Building Bazley's bound for ¹Σg⁺, ³Σu⁺ and ¹Σu⁺ in He₂H₂⁴⁺ (line, R = 1.5 bohr)

Two electrons move in the continuum around fixed nuclei: H(1), He(1), He(2) and H(2) lie on a line in that order, with spacing R, where R = 1.5. In atomic units Ĥ = h₁ + h₂ + 1/r₁₂, with h = −∇²/2 − 1/r_H(1) − 2/r_He(1) − 2/r_He(2) − 1/r_H(2). Energies omit the nuclear repulsion, 2·2/1.5 + 4/1.5 + 2·2/3 + 1/4.5 ≈ 6.889. The point group is D∞h, of whose rotations about the z axis only multiples of 45° are used to sort the states. In each of the sectors ¹Σg⁺ (totally symmetric), ³Σu⁺ (transforming like z) and ¹Σu⁺, the levels are E₀ ≤ E₁ ≤ …, with each multiplet counted once. Which configurations carry the lower bound on E₀?

Bounds are rounded outwards (lower ones down, upper ones up). Gaps and percentages come from the printed numbers.

The states of h below −1 are counted by the eigenvalues above 1 of its Birman–Schwinger kernel. Expanding that in 2024 Sturmians, with a bound on the rest, shows that eigenvalue number 24 is at most 0.974, so there are only 23: 5×σg + 4×σu + 3×πu + 2×πg + δg + δu. Gaussian orbitals |i⟩ approximate those, and 2×σg + πu + σu + πg more, marked °, allow for correlation. Bounds on their residuals prove h ≥ Σ eᵢ|i⟩⟨i| − 1(1 − P), where P projects on all 30. These are the main ones used below, with their radius about the centre of charge, their mean inverse distance from each kind of centre (which shows where they sit) and their e:

orbital | √⟨r²⟩ | ⟨1/r_H(1)⟩ | ⟨1/r_He(1)⟩ | e
1σg | 0.995 | 0.48 | 1.39 | −4.603
1σu | 1.24 | 0.54 | 1.38 | −3.863
2σg | 2.21 | 0.77 | 0.61 | −2.475
1πu | 1.69 | 0.41 | 0.69 | −2.358
2σu | 2.4 | 0.75 | 0.64 | −2.190
3σg | 2.2 | 0.38 | 0.60 | −1.891
3σu | 3.0 | 0.44 | 0.40 | −1.309
4σg | 3.5 | 0.41 | 0.44 | −1.286
5σg | 3.9 | 0.29 | 0.40 | −1.115
4σu | 4.2 | 0.34 | 0.36 | −1.111
6σg° | 2.6 | 0.75 | 0.74 | −0.718
5σu° | 3.1 | 0.64 | 0.87 | −0.413
7σg° | 2.4 | 0.42 | 1.37 | −0.289

Without repulsion a configuration has its bare energy, the sum of its e. A state with an electron outside P is only known to lie above −4.603 − 1 = −5.603, a ceiling on every bound from these orbitals. Bazley's projection restores part of the repulsion: by Cauchy–Schwarz, 1/r₁₂ is at least the operator that is (Q r₁₂ Q)⁻¹ on a set Q of configurations and 0 elsewhere, so that replacement lowers every level. A bound is set either by an eigenvalue of the matrix inside Q or by something left outside. Q starts from the lowest configuration. Each later step adds the lowest one outside if that holds the bound down, and otherwise the one that gains most at that step. The first few give a certificate: with their bare energies D on a diagonal and a rounded matrix M ≥ Q r₁₂ Q, completing squares in D + M⁻¹ − x leaves as many negative ones as there are eigenvalues below x. That is done with the exact M⁻¹ and shown rounded, without terms under 0.0005, and rounding M and x can leave it a little below the table's row for the same configurations. The conclusions use each table's last row, and not these short certificates.

¹Σg⁺ has 7·8/2 (σg⊗σg) + 5·6/2 (σu⊗σu) + 4·5/2 (πu⊗πu) + 3·4/2 (πg⊗πg) + 1·2/2 (δg⊗δg) + 1·2/2 (δu⊗δu) = 61 configurations. From above, 256 correlated Gaussians give −8.2793, which leaves 0.9267 to recover from bare (1σg)².

added to Q | its bare energy | bound set by | E₀ ≥ | recovered
(1σg)² | −4.603 − 4.603 = −9.206 | Q's matrix | −8.421 | 84.7%
(1σu)² | −3.863 − 3.863 = −7.726 | Q's matrix | −8.389 | 88.2%
1σg 2σg | −4.603 − 2.475 = −7.078 | Q's matrix | −8.375 | 89.7%
1σg 3σg | −4.603 − 1.891 = −6.494 | Q's matrix | −8.368 | 90.4%
1σu 2σu | −3.863 − 2.190 = −6.053 | Q's matrix | −8.364 | 90.9%
(1πu)² | −2.358 − 2.358 = −4.716 | Q's matrix | −8.360 | 91.3%
1σg 7σg° | −4.603 − 0.289 = −4.892 | Q's matrix | −8.356 | 91.7%
all 61 |  | Q's matrix | −8.321 | 95.5%

For the first three, with x = −8.376:

rows of M | rows of M⁻¹, to four decimals | diagonal of D + M⁻¹ − x
1.275  −0.391  0.299 | 0.8660  0.1994  −0.0876 | 0.0360
−0.391  1.553  −0.331 | 0.1994  0.7111  0.0798 | 1.3611
0.299  −0.331  2.203 | −0.0876  0.0798  0.4778 | 1.7758

The quadratic form is about 1.776(v₃ − 0.049v₁ + 0.045v₂)² + 1.358(v₂ + 0.150v₁)² + 0.0012v₁². Outside Q nothing is below 1σg 3σg at −6.494, so E₀ ≥ −8.376, against the table's −8.375.

³Σu⁺ has 7·5 (σg⊗σu) + 4·3 (πu⊗πg) + 1·1 (δg⊗δu) = 48 configurations. From above, 256 correlated Gaussians give −7.8602, which leaves 0.6058 to recover from bare 1σg 1σu.

added to Q | its bare energy | bound set by | E₀ ≥ | recovered
1σg 1σu | −4.603 − 3.863 = −8.466 | Q's matrix | −7.917 | 90.6%
1σu 2σg | −3.863 − 2.475 = −6.338 | Q's matrix | −7.900 | 93.4%
1σg 2σu | −4.603 − 2.190 = −6.793 | Q's matrix | −7.895 | 94.3%
1σu 4σg | −3.863 − 1.286 = −5.149 | Q's matrix | −7.890 | 95.1%
1σu 6σg° | −3.863 − 0.718 = −4.581 | Q's matrix | −7.883 | 96.2%
1σg 5σu° | −4.603 − 0.413 = −5.016 | Q's matrix | −7.882 | 96.4%
1σg 4σu | −4.603 − 1.111 = −5.714 | Q's matrix | −7.881 | 96.6%
all 48 |  | Q's matrix | −7.874 | 97.7%

For the first three, with x = −7.896:

rows of M | rows of M⁻¹, to four decimals | diagonal of D + M⁻¹ − x
1.822  −0.411  0.298 | 0.5764  0.0846  −0.0519 | 0.0064
−0.411  2.482  −0.519 | 0.0846  0.4339  0.0812 | 1.9919
0.298  −0.519  2.464 | −0.0519  0.0812  0.4292 | 1.5322

The quadratic form is about 1.992(v₂ + 0.042v₁ + 0.041v₃)² + 1.529(v₃ − 0.036v₁)² + 0.0008v₁². Outside Q nothing is below 1σg 3σu at −5.912, so E₀ ≥ −7.896, against the table's −7.895.

¹Σu⁺ has 7·5 (σg⊗σu) + 4·3 (πu⊗πg) + 1·1 (δg⊗δu) = 48 configurations. From above, 256 correlated Gaussians give −7.3000, which leaves 1.1660 to recover from bare 1σg 1σu.

added to Q | its bare energy | bound set by | E₀ ≥ | recovered
1σg 1σu | −4.603 − 3.863 = −8.466 | Q's matrix | −7.504 | 82.5%
1σg 2σu | −4.603 − 2.190 = −6.793 | Q's matrix | −7.476 | 84.9%
1σu 3σg | −3.863 − 1.891 = −5.754 | Q's matrix | −7.462 | 86.1%
1σu 7σg° | −3.863 − 0.289 = −4.152 | Q's matrix | −7.454 | 86.8%
1σu 5σg | −3.863 − 1.115 = −4.978 | Q's matrix | −7.443 | 87.7%
1σg 4σu | −4.603 − 1.111 = −5.714 | Q's matrix | −7.438 | 88.2%
1σg 5σu° | −4.603 − 0.413 = −5.016 | Q's matrix | −7.429 | 88.9%
all 48 |  | Q's matrix | −7.391 | 92.2%

For the first three, with x = −7.463:

rows of M | rows of M⁻¹, to four decimals | diagonal of D + M⁻¹ − x
1.040  −0.343  −0.199 | 1.0271  0.1465  0.0901 | 0.0241
−0.343  2.434  −0.047 | 0.1465  0.4319  0.0211 | 1.1019
−0.199  −0.047  2.346 | 0.0901  0.0211  0.4343 | 2.1433

The quadratic form is about 2.143(v₃ + 0.042v₁ + 0.010v₂)² + 1.102(v₂ + 0.132v₁)² + 0.0011v₁². Outside Q nothing is below 1σu 2σg at −6.338, so E₀ ≥ −7.463, against the table's −7.462.

Taking out of the full Q every configuration with an orbital of one symmetry lowers the bounds by:

orbitals | ¹Σg⁺ | ³Σu⁺ | ¹Σu⁺
σg | 0.885 (to bare (1σg)²) | 0.592 (to bare 1σg 1σu) | 1.075 (to bare 1σg 1σu)
σu | 0.038 | 0.592 (to bare 1σg 1σu) | 1.075 (to bare 1σg 1σu)
πu | 0.016 | 0.003 | 0.024
πg | 0.003 | 0.003 | 0.024
δg | under 0.001 | under 0.001 | under 0.001
δu | under 0.001 | under 0.001 | under 0.001

The full bounds took 34 s. In the vector that attains each (uncertified), the slack comes from the projected repulsion and from replacing h by e. Those two parts reach from the unrounded bound up to that vector's own true energy, and so need not add up to the gap to the Gaussians' upper bound. That gap is also given relative to the ionization energy (the ion's ground energy, from a separate trial function, less this level's upper bound: −4.601 + 8.279 = 3.678 for ¹Σg⁺, −4.601 + 7.860 = 3.259 for ³Σu⁺, −4.601 + 7.300 = 2.699 for ¹Σu⁺).

sector | leading weights | true − projected repulsion | ⟨h₁ + h₂⟩ − bare | gap
¹Σg⁺ | (1σg)² 0.957, (1σu)² 0.033, 1σg 2σg 0.0062 | 0.8582 − 0.8109 = 0.0473 | 0.0038 | 0.0417 (1.1%)
³Σu⁺ | 1σg 1σu 0.993, 1σu 2σg 0.0030, 1σg 2σu 0.0022 | 0.5902 − 0.5788 = 0.0114 | 0.0031 | 0.0138 (0.42%)
¹Σu⁺ | 1σg 1σu 0.961, 1σg 2σu 0.030, 1σu 3σg 0.0033 | 1.1098 − 0.9980 = 0.1118 | 0.0046 | 0.0910 (3.4%)